Effective mass along ∇y from the ground state's density, in a rectangular lattice with plane group p2mm

In the infinite continuum, H = −∇² + (∇²√ρ)/√ρ has ground state √ρ, where

ρ = 1 − 0.2 C₁ + 0.6 C₂
C₁ = cos x
C₂ = cos x cos y

The coordinates are the phases of the reciprocal basis vectors, in which ∇² = ∂x² + 2∂y². For small k along ∇y the lowest band is φ|k|². Bound φ = m/m*, which is also a mean-field condensate's superfluid fraction at this density.

Bounds are rounded outwards (lower ones down, upper ones up). Percentages come from the printed numbers.

For periodic u, the state √ρ exp(iκ(y + u)) has energy κ²J, where J = ⟨ρ|∇(y + u)|²⟩ is a mean over the cell. The best u is exact to order κ², so φ = min J/2. Term by term, 0.2 ≤ ρ ≤ 1.8, so φ ≥ 0.2. By Cauchy–Schwarz, any conserved current also gives a lower bound. A uniform one gives φ ≥ 1/⟨1/ρ⟩ ≥ 0.85, and straight streamlines (Leggett) the mean of each line's harmonic mean, φ ≥ 0.89. At fixed y, ρ averages to 1, so no u(y) improves on φ ≤ 1.

Any u has a residual r = ∇·ρ∇(y + u), and correcting it would lower J by exactly ⟨r (−∇·ρ∇)⁻¹ r⟩. Replacing ρ there by its extremes puts the minimum between J − R/0.2 and J − R/1.8, where R = ⟨r (−∇²)⁻¹ r⟩. These five waves are needed, with −∇²f = tf:

wave | t | mean square
f₁ = cos x sin y | 3 | 1/4
f₂ = sin y | 2 | 1/2
f₃ = cos 2x sin y | 6 | 1/4
f₄ = sin 2y | 8 | 1/2
f₅ = cos 2x sin 2y | 12 | 1/4

∇y·∇C₁ = 0 and ∇y·∇C₂ = −2 f₁. So u = 0 has r = −1.2 f₁ and R = 1.2²×(1/4)/3 ≈ 0.1200, giving 0.700 ≤ φ ≤ 0.967, which gains nothing from below. Next vary u in f₁.

−∇·(C₁∇f₁) = f₂ + 2 f₃
−∇·(C₂∇f₁) = f₄ + (3/2) f₅

With coefficient c₁, J = 2 + 0.6 c₁ + 0.75 c₁². Near its minimum, u = −0.4 f₁ has J ≈ 1.8800 and
r = −0.08 f₂ − 0.16 f₃ + 0.24 f₄ + 0.36 f₅.
Then R ≈ 0.00897 (40% from f₄, 30% from f₅, 18% from f₂ and the rest from f₃), so 0.917 ≤ φ ≤ 0.938. The best u has the symmetry of ∇y·∇ρ, and all such waves up to a cutoff give:

symmetrized waves in u | J/2 ≤ | φ ≥ | φ ≤ | width/(1 − φ) | time
2 with t ≤ 3 | 0.940 | 0.920 | 0.938 | 27% | 0.7 ms
5 with t ≤ 9 | 0.9365 | 0.9275 | 0.9355 | 12% | 0.9 ms
11 with t ≤ 19 | 0.93428 | 0.93362 | 0.93420 | 0.88% | 0.6 ms
25 with t ≤ 48 | 0.934066 | 0.934023 | 0.934062 | 0.059% | 1 ms
57 with t ≤ 102 | 0.93405117 | 0.93405042 | 0.93405109 | 0.0010% | 1 ms

So 1.07060524 ≤ m*/m ≤ 1.07060602. Second order in ρ − 1 gives 1 − 0.1200/2, which is provably too high, by about 9.0% of 1 − φ. Along ∇x, φ lies in [0.9453, 0.9454], so that direction is lighter.

Changing the modulation gives:

ρ | second order | certified φ
1 − 0.1 C₁ + 0.3 C₂ | 0.9850 | [0.9847, 0.9848]
1 + 0.6 C₂ | 0.9400 | [0.9363, 0.9364]
1 − 0.2 C₁ | 1 | 1